A four-state model of the C1–O7 spin correlation in p-quinone methide, bounded by hand

p-Quinone methide, C₇H₆O, is the planar ring C(O)–CH–CH–C(CH₂)–CH–CH, numbered 1 to 6 in that order, with O7 on C1 and C8 on C4. The ring atoms lie on a circle in the yz plane, with z pointing from its centre to C1 and numbers increasing from +z towards +y, and outside bonds are radial (120° angles within substituents). Its bonds, and their symmetric copies, are C1–C2 = 1.48, C2–C3 = 1.36, C3–C4 = 1.46, C1–O7 = 1.23, C4–C8 = 1.36 and C–H = 1.09 Å. Take the Coulomb Hamiltonian Ĥ of 8 π electrons (48 more are frozen) in 8 orbitals: π₁² π₂² π₃² π₄² of Hartree–Fock (RHF) in cc-pVDZ, and the 4 virtual π combinations closest to the STO-3G space. A is the C1–O7 spin correlation, the scalar product of the π spins on the two atoms. Atomic orbitals are the valence STO-3G functions, projected on the active orbitals and Löwdin-orthogonalized.

Keep only the RHF determinant Φ and the normalized parts π₄² → π₅² of ĤΦ, π₄ → π₇ of AΦ and π₃² → π₆² of ĤΦ. In that order, rounding defines a finite model. With rows separated by semicolons, the energy above Φ's, in 0.01 Eh, is
H = [0, 7, 0, 8; 7, 50, 9, 0; 0, 9, 45, 0; 8, 0, 0, 77],
and A = −0.27074 + 0.001B, with
B = [0, −2, 101, 0; −2, 141, −33, 0; 101, −33, 82, 0; 0, 0, 0, 0].
Enclose ⟨B⟩ in the lowest eigenvector ψ of H, whose eigenvalue is E₀. Bounds are rounded outwards.

The bounds on s² and 2sΔ, and the second proof's energy U, are rounded up before they are used. Widths and the percentage come from the printed numbers.

Without its first row and column, H has Gershgorin discs that start at 50 − 9 = 41, 45 − 9 = 36 and 77. By interlacing, its second eigenvalue is at least β = 36. The discs of B give −103 ≤ B ≤ 216. A trial vector with mean energy U and variance σ² is within an angle of ψ whose sine s obeys s² ≤ σ²/(σ² + (β − U)²). If B has mean b and variance Δ² in it, splitting ψ along and across it gives b − 2sΔ − s²(b + 103) ≤ ⟨B⟩ ≤ b + 2sΔ + s²(216 − b).

Φ itself has U = b = 0, σ² = 7² + 8² = 113 and Δ² = 2² + 101² = 10205. So s² ≤ 113/(113 + 36²) ≈ 0.0802, 2sΔ ≤ 57.3, and ⟨B⟩ lies in [−66, 75].

First-order perturbation theory gives (1, −7/50, 0/45, −8/77), and 20 times that rounds to v = (20, −3, 0, −2). Then v·v = 413, Hv = (−37, −10, −27, 6) and Bv = (6, −463, 2119, 0), so U = −722/413 ≈ −1.74818, σ² = 2234/413 − U² ≈ 2.3531, b = 1509/413 ≈ 3.654 and Δ² = 4704566/413 − b² ≈ 11380. So s² ≤ 2.3531/(2.3531 + 37.748²) ≈ 0.00165, 2sΔ ≤ 8.67, and ⟨B⟩ lies in [−6, 13].

Correcting each entry but the first by its residual over H_ii − U gives (20, −3 + 15.2/51.7, 27/46.7, −2 − 2.5/78.7), and 5 times that rounds to v = (100, −14, 3, −10). Then v·v = 10305, Hv = (−178, 27, 9, 30) and Bv = (331, −2273, 10808, 0), so U = −18451/10305 ≈ −1.7904901, σ² = 33394/10305 − U² ≈ 0.034708, b = 97346/10305 ≈ 9.446 and Δ² = 122088954/10305 − b² ≈ 11760. So s² ≤ 0.034708/(0.034708 + 37.79²) ≈ 2.44×10⁻⁵, 2sΔ ≤ 1.08, and ⟨B⟩ lies in [8.3, 10.6].

A second proof needs no gap. If H + λB − L is positive, its mean in ψ gives λ⟨B⟩ ≥ L − E₀ ≥ L − U, with U = −1.79049 from the last v. Each L is just under the lowest eigenvalue of H + λB, found numerically, at the best of 12 round λ of each sign. For λ = 0.002 and L = −1.77462 that matrix is [1.77462, 6.996, 0.202, 8; 6.996, 52.05662, 8.934, 0; 0.202, 8.934, 46.93862, 0; 8, 0, 0, 78.77462]. Eliminating from the last row up, exactly but shown rounded, leaves [0.962176, 6.996, 0.202; 6.996, 52.05662, 8.934; 0.202, 8.934, 46.93862], then [0.961306, 6.957553; 6.957553, 50.356179], and finally 0.961306 − 6.957553²/50.356179 ≈ 3×10⁻⁶. All pivots are positive, so ⟨B⟩ ≥ (−1.77462 + 1.79049)/0.002 = 7.935.

For λ = −0.002 and L = −1.80979 that matrix is [1.80979, 7.004, −0.202, 8; 7.004, 51.52779, 9.066, 0; −0.202, 9.066, 46.64579, 0; 8, 0, 0, 78.80979]. Eliminating from the last row up, exactly but shown rounded, leaves [0.997708, 7.004, −0.202; 7.004, 51.52779, 9.066; −0.202, 9.066, 46.64579], then [0.996833, 7.04326; 7.04326, 49.765737], and finally 0.996833 − 7.04326²/49.765737 ≈ 1×10⁻⁵. All pivots are positive, so ⟨B⟩ ≤ (−1.80979 + 1.79049)/(−0.002) = 9.65.

The second proof's interval is 1.3 times narrower than the first proof's best. Together they put ⟨B⟩ in [8.3, 9.65], and this model's ⟨A⟩ in [−0.26244, −0.26109]. Diagonalization (uncertified) gives E₀ = −1.79110, a second eigenvalue of 38.6 against β = 36, and ⟨B⟩ = 8.788, of whose size the width is 15%. With all ¹A₁ states of these orbitals, ⟨A⟩ would be −0.3900; the bounds cover neither the truncation nor the rounding.